Bottom of the lowest band, from local energies, in an orthorhombic lattice with space group Pnnm

A particle in the infinite continuum has H = −∇² + V, where

V = 0.4 C₁ + 0.4 C₂ − 0.6 C₃
C₁ = cos x cos y
C₂ = cos y cos z
C₃ = sin x sin y cos z

The coordinates are the phases bᵢ·r of the cell's reciprocal basis, so ∇² = ∂x² + 1.5∂y² + 2∂z², with energies in units of ħ²b₁²/2m. Reciprocal vectors G = (h, j, l) have integer entries, and |G|² = h² + 1.5j² + 2l². Bound the least energy E₀, which is measured from V's mean.

Bounds and percentage ranges are rounded outwards (lower limits down, upper ones up). Percentages come from the printed numbers.

Term by term V ≥ −(0.4×1 + 0.4×1 + 0.6×1) = −1.4, and subdividing the cell proves V ≥ v = −0.806. To improve on E₀ ≥ −0.806, write H = (∇ + ∇S)†·(∇ + ∇S) + ε, with S real and periodic. Here ε = V + ∇²S − |∇S|² is the local energy of exp(−S). The first term is nonnegative and annihilates exp(−S), so min ε ≤ E₀ ≤ max ε (Barta).

Build S from C₁, C₂ and C₃. Each symmetrized wave C below has −∇²C = tC, so its coefficient in ∇Cᵢ·∇Cⱼ is that in CᵢCⱼ times (tᵢ + tⱼ − t)/2.

wave | t | size at most
C₁ | 2.5 | 1
C₂ | 3.5 | 1
C₃ | 4.5 | 1
C₄ = cos x cos z | 3 | 1
C₅ = cos 2x | 4 | 1
C₆ = cos 2y | 6 | 1
C₇ = sin x sin 2y | 7 | 1
C₈ = cos 2z | 8 | 1
C₉ = cos x cos 2y cos z | 9 | 1
C₁₀ = cos 2x cos 2y | 10 | 1
C₁₁ = sin 2x sin 2y cos z | 12 | 1
C₁₂ = cos 2x cos 2z | 12 | 1
C₁₃ = cos 2y cos 2z | 14 | 1
C₁₄ = sin x sin 2y cos 2z | 15 | 1
C₁₅ = cos 2x cos 2y cos 2z | 18 | 1

C₁² = 1/4 + (1/4) C₅ + (1/4) C₆ + (1/4) C₁₀, so |∇C₁|² = 5/8 + (1/8) C₅ − (1/8) C₆ − (5/8) C₁₀
C₁C₂ = (1/2) C₄ + (1/2) C₉, so ∇C₁·∇C₂ = (3/4) C₄ − (3/4) C₉
C₁C₃ = (1/4) C₁₁, so ∇C₁·∇C₃ = −(5/8) C₁₁
C₂² = 1/4 + (1/4) C₆ + (1/4) C₈ + (1/4) C₁₃, so |∇C₂|² = 7/8 + (1/8) C₆ − (1/8) C₈ − (7/8) C₁₃
C₂C₃ = (1/4) C₇ + (1/4) C₁₄, so ∇C₂·∇C₃ = (1/8) C₇ − (7/8) C₁₄
C₃² = 1/8 − (1/8) C₅ − (1/8) C₆ + (1/8) C₈ + (1/8) C₁₀ − (1/8) C₁₂ − (1/8) C₁₃ + (1/8) C₁₅, so |∇C₃|² = 9/16 − (5/16) C₅ − (3/16) C₆ + (1/16) C₈ − (1/16) C₁₀ + (3/16) C₁₂ + (5/16) C₁₃ − (9/16) C₁₅

For S = s₁C₁ + s₂C₂ + s₃C₃, ε has mean −0.625 s₁² − 0.875 s₂² − 0.5625 s₃², and its terms include C₁ times 0.4 − 2.5 s₁, C₂ times 0.4 − 3.5 s₂ and C₃ times −0.6 − 4.5 s₃.

The coefficients 0.16, 4/35 and −2/15 would make ∇²S cancel V. Tuned for a term-by-term estimate, S = 0.16 C₁ + 0.11 C₂ − 0.13 C₃ gives
ε = −0.03609375 + 0.015 C₂ − 0.015 C₃ − 0.0264 C₄ + 0.00208125 C₅ + 0.00485625 C₆ + 0.003575 C₇ + 0.00045625 C₈ + 0.0264 C₉ + 0.01705625 C₁₀ − 0.026 C₁₁ − 0.00316875 C₁₂ + 0.00530625 C₁₃ − 0.025025 C₁₄ + 0.00950625 C₁₅.
The waves add up to at most 0.17984 in size, so E₀ ≥ −0.2160.

Tuned for the true minimum, S = 0.13 C₁ + 0.12 C₂ − 0.13 C₃ gives
ε = −0.03266875 + 0.075 C₁ − 0.02 C₂ − 0.015 C₃ − 0.0234 C₄ + 0.00316875 C₅ + 0.00348125 C₆ + 0.0039 C₇ + 0.00074375 C₈ + 0.0234 C₉ + 0.01161875 C₁₀ − 0.021125 C₁₁ − 0.00316875 C₁₂ + 0.00731875 C₁₃ − 0.0273 C₁₄ + 0.00950625 C₁₅.
At (0, π/2, 0), ε ≈ −0.1107, and subdivision proves −0.1195 ≤ ε ≤ 0.096 everywhere.

Since min ε is concave in S, it can be maximized numerically, and then proved by subdivision. The listed waves join S in order of their terms' sizes in the last ε above. The shortfall is measured from the upper end of −0.037409 ≤ E₀ ≤ −0.037408, which Ritz's method and a Schur complement give in 606 fully symmetric functions (the ground state is positive, so it has that symmetry).

waves in S | rounded coefficients of C₁, C₂, C₃ | E₀ ≥ | relative shortfall | time
C₁, C₂ and C₃ | 0.13, 0.12, −0.12 | −0.1162 | 211% | 75 ms
+ C₄, C₁₄ | 0.15, 0.11, −0.13 | −0.0744 | 99% | 0.2 s
+ C₉, C₁₀, C₁₁ | 0.16, 0.11, −0.13 | −0.0552 | 48% | 0.2 s
+ C₅, C₆, C₇, C₈, C₁₂, C₁₃, C₁₅ | 0.16, 0.11, −0.13 | −0.0418 | 12% | 2.5 s
+ 15 more from the previous row's ε | 0.16, 0.11, −0.13 | −0.03792 | 1.4% | 0.9 s

Second-order perturbation theory gives −0.4²×(1/4)/2.5 − 0.4²×(1/4)/3.5 − 0.6²×(1/8)/4.5 ≈ −0.03742857, which is provably too low, by 0.052% to 0.055% of |E₀|.

Scale V by λ, and compare the first row's bound and relative shortfall with those of the Schur complement on the 6 functions of least t, which lowers λV among the rest to a floor proved afresh for each λ. Barta's bounds use the unrounded coefficients.

λ | E₀ at most | floor of λV | rounded coefficients in S | Barta | Schur
0.25 | −0.002339212 | −0.202 | 0.038, 0.030, −0.033 | −0.00804 (244%) | −0.002339229 (0.00073%)
1 | −0.037408 | −0.806 | 0.13, 0.12, −0.12 | −0.1162 (211%) | −0.037427 (0.051%)
4 | −0.588 | −3.23 | 0.31, 0.41, −0.39 | −1.197 (104%) | −0.611 (3.9%)
16 | −6.49 | −12.9 | 0.59, 1.0, −1.0 | −7.98 (23%) | −9.71 (50%)

Barta's bound is the higher only at λ = 16.